Laser alignment of thiophosgene at 5 GW/cm²

Treat thiophosgene (SMILES S=C(Cl)Cl) as a rigid rotor with polarizabilities 12.33, 10.39 and 6.38 Å³ along its principal axes of inertia a, b and c (B3LYP/def2-TZVPPD), in a linearly polarized, nonresonant laser. With no angular momentum about the polarization, a state is a function of the polarization's direction n = (x, y, z) in that frame. In GHz, with L = −i n×∇ on the unit sphere, rounded rotational constants, a coupling of 0.3163 per Å³·GW/cm² and an isotropic shift dropped,

H = 3.526 L_x² + 3.439 L_y² + 1.741 L_z² − 9.41x² − 6.34y².

Ignoring nuclear spin, bound the ground level E, the distance δ to the lowest level that is odd under n → −n, and the alignment ⟨x²⟩. All claims are about this model, not about experiment.

Bounds, including derived ones, are rounded outwards (lower ones down, upper ones up). Percentages come from the printed numbers.

Write X = x², Y = y² and Z = z², so that X + Y + Z = 1. Since ‖(iL_x − w·yz)ψ‖² ≥ 0, L_x² ≥ w(Z − Y) − w²YZ for any real w, and cyclically for the other axes. The choices w = (−0.467, 0.89, −0.587) give

3.526 L_x² ≥ −1.646642(Z − Y) − 0.768981814YZ,
3.439 L_y² ≥ 3.06071(X − Z) − 2.7240319ZX,
1.741 L_z² ≥ −1.021967(Y − X) − 0.599894629XY,

so H ≥ U ≈ −5.3273X − 5.7153Y − 4.7074Z − 0.769YZ − 2.724ZX − 0.5999XY. A quadratic on a triangle is lowest at a corner, or at a stationary point of an edge or of the inside. The corners give −5.3273, −5.7153 and −4.7074, and the stationary points −5.7336 at (0.614, 0, 0.386), −5.7340 at (0.177, 0.823, 0) and −5.7340 at (0.229, 0.724, 0.046). Hence E ≥ −5.735, where the potential alone gives −9.41.

The table shows what each square is worth, with the other w's optimized again. If the w's add to zero, U is the local energy of the exponential of a quadratic form, as in Barta's method. Slack is the distance to the best upper bound below, −5.55217201, relative to the zero-point energy 3.86.

choice | bound | slack
all three free | −5.735 | 4.7%
sum zero: (−0.411, 0.91, −0.499) | −5.769 | 5.6%
without 3.526 L_x² | −6.114 | 15%
without 3.439 L_y² | −6.76 | 31%
without 1.741 L_z² | −6.036 | 13%

From above, a constant has energy −15.75/3, so E ≤ −5.250, too high by 7.8% of the zero-point energy. To converge, keep the spherical harmonics of one parity up to degree J (Ritz's upper bound), and among the rest replace the potential by −9.41. That lowers H and leaves only degree J + 2 coupled, while higher degrees lie above 1.741(J + 4)(J + 5) − 9.41.

J (even, odd) | E | odd level | δ | time
0, 1 | [−5.64, −5.25] | [−1.87, −1.73] | [3.38, 3.91] | 10 ms
2, 3 | [−5.5523, −5.5511] | [−1.84699, −1.84682] | [3.7041, 3.7055] | 10 ms
4, 5 | [−5.55217254, −5.55217201] | [−1.846982258, −1.846982213] | [3.70518, 3.70520] | 10 ms

This passes the three squares at J = 0. Without the laser δ would be 5.18, so it is now 0.72 of that. E is concave in the coefficient 9.41 of −x², with slope −⟨x²⟩. It is at least −5.51615 at 9.32 and −5.58832 at 9.5, and at most −5.55217 midway. So (−5.51615 + 5.55217)/0.09 ≤ ⟨x²⟩ ≤ (−5.55217 + 5.58832)/0.09, and the a axis of thiophosgene has 0.4002 ≤ ⟨x²⟩ ≤ 0.4017. The last Ritz state has means (0.401, 0.327, 0.272) for (X, Y, Z), uncertified.

Gaps and ratios use the printed bounds unless stated. Intermediate decimals and uncertified values are each rounded from full precision.